An electron in a hard sphere with a cubic field

In atomic units and without spin, H = ½p² + 40(x⁴ + y⁴ + z⁴ − 3x²y² − 3y²z² − 3z²x²) in the continuum ball r < 1, with ψ = 0 at its wall. Enclose E, the lowest level with L_z ≡ 0 mod 4, even parity in y and even parity in z. Levels are counted within that sector.

Bounds are rounded outwards (lower ones and floors down, upper ones up). Gaps come from the printed numbers.

Split off U = 40(x⁴ + y⁴ + z⁴ − 3x²y² − 3y²z² − 3z²x²), which is at least −80/3 in the ball. The rest separates, and local energies bound its first levels:
level | orbital (m) | at least | with U = −80/3
1 | 1s | 4.93 | −21.74
2 | 3d (0) | 16.60 | −10.07
3 | 2s | 19.73 | −6.94
4 | 5g (0) | 33.47 | 6.80
5 | 5g (4) | 33.47 | 6.80
6 | 4d (0) | 41.35 | 14.68
7 | 3s | 44.41 | 17.74
8 | 7i (0) | 55.25 | 28.58

Try f = (1 − r)Y(0, 0), where Y(ℓ, m) are normalized spherical harmonics with Condon–Shortley signs, taken real and going as cos mφ.
  (x⁴ + y⁴ + z⁴ − 3x²y² − 3y²z² − 3z²x²)Y(0, 0) = r⁴[(√35/21)Y(4, 4) + (1/3)Y(4, 0)], and ⟨r⁴⟩ = 5/42.
With ⟨½p²⟩ = 5, E ≤ 5, and the variance is 15.66. Temple's bound E ≥ ⟨H⟩ − variance/(ρ − ⟨H⟩) needs a floor ρ under level 2 but above ⟨H⟩, and −10.07 is too low.

To raise it, replace U by sU − (80/3)(1 − s), so that every level rises with s. A floor ρ for one level then stays valid at larger s. There, each negative root of (H − ρ)v = μ(H − ρ)²v in a basis gives a floor ρ + 1/μ for one of the levels below (Lehmann). With 100 polynomials, and each s chosen beforehand from their Ritz values:
s | floor used | new floors, from level 1 | seconds, given the matrices
0.35 | 28.58 for level 8 | −12.44, 0.05, 2.26, 16.22, 17.10, 24.82, 27.11 | 0.005
0.4 | 27.11 for level 7 | −11.12, 1.47, 3.55, 17.55, 18.55, 26.26 | 0.006
0.65 | 26.26 for level 6 | −4.53, 8.54, 9.95, 24.20, 25.69 | 0.006
1 | 24.20 for level 4 | 4.62, 18.26, 18.74 | 0.005
With ρ = 18.26 as the floor for level 2, the single function f gives E ≥ 5.000 − 15.66/13.26 ≥ 3.8. Three orthogonal functions, each normalized, do better:
function | row of H | row of H² | coefficient
(1 − r)Y(0, 0) | 5.000, 2.107, 2.493 | 40.656, 107.538, 127.241 | 30
r⁴(1 − r)Y(4, 4) | 2.107, 41.118, 1.790 | 107.538, 2688.968, 217.161 | −1
r⁴(1 − r)Y(4, 0) | 2.493, 1.790, 41.723 | 127.241, 217.161, 2762.382 | −1
That mixture has ⟨H⟩ ≈ 4310.421/902 ≈ 4.779, ⟨H²⟩ ≈ 28389.332/902 ≈ 31.474 and variance 8.64, so 4.13 ≤ E ≤ 4.78.

Lehmann's lower bound is Temple's for the best mixture. Here it and Ritz's upper bound use polynomials in r, x, y and z that vanish at the wall, and Δ ≈ 13.6 is the distance to level 2.
degree | functions | Lehmann from 18.26 | Ritz | gap/Δ | seconds, given the matrices
1 | 1 | 3.8 | 5.1 | 0.096 | 0.003
2 | 2 | 3.8 | 5.1 | 0.096 | 0.003
3 | 4 | 4.27 | 4.94 | 0.049 | 0.006
4 | 6 | 4.51 | 4.94 | 0.032 | 0.003
5 | 10 | 4.53 | 4.68 | 0.011 | 0.003
7 | 20 | 4.615 | 4.633 | 0.0013 | 0.004
9 | 35 | 4.6232 | 4.6298 | 4.9e-4 | 0.004
11 | 56 | 4.62902 | 4.62925 | 1.7e-5 | 0.005
14 | 100 | 4.6292307 | 4.6292340 | 2.4e-7 | 0.008
The first floor, −10.07, is below E itself.

The best function has ⟨x⁴ + y⁴ + z⁴ − 3x²y² − 3y²z² − 3z²x²⟩ ≈ −0.0154 (f has 0), and its largest weights are 0.9900 on Y(0, 0), 0.0058 on Y(4, 0), 0.0041 on Y(4, 4), 7.5e-5 on Y(6, 4) and 1.4e-5 on Y(8, 0) (uncertified).

Scaling the applied field:
factor | steps in s | level 2's floor before | after | lower | upper
0.1 | 1 | 13.93 | 16.70 | 4.9316 | 4.9317
0.3 | 1 | 8.60 | 17.28 | 4.9066 | 4.9067
0.7 | 2 | −2.07 | 17.94 | 4.7847 | 4.7848
1 | 4 | −10.07 | 18.26 | 4.6292 | 4.6293
1.3 | 6 | −18.07 | 18.14 | 4.4140 | 4.4142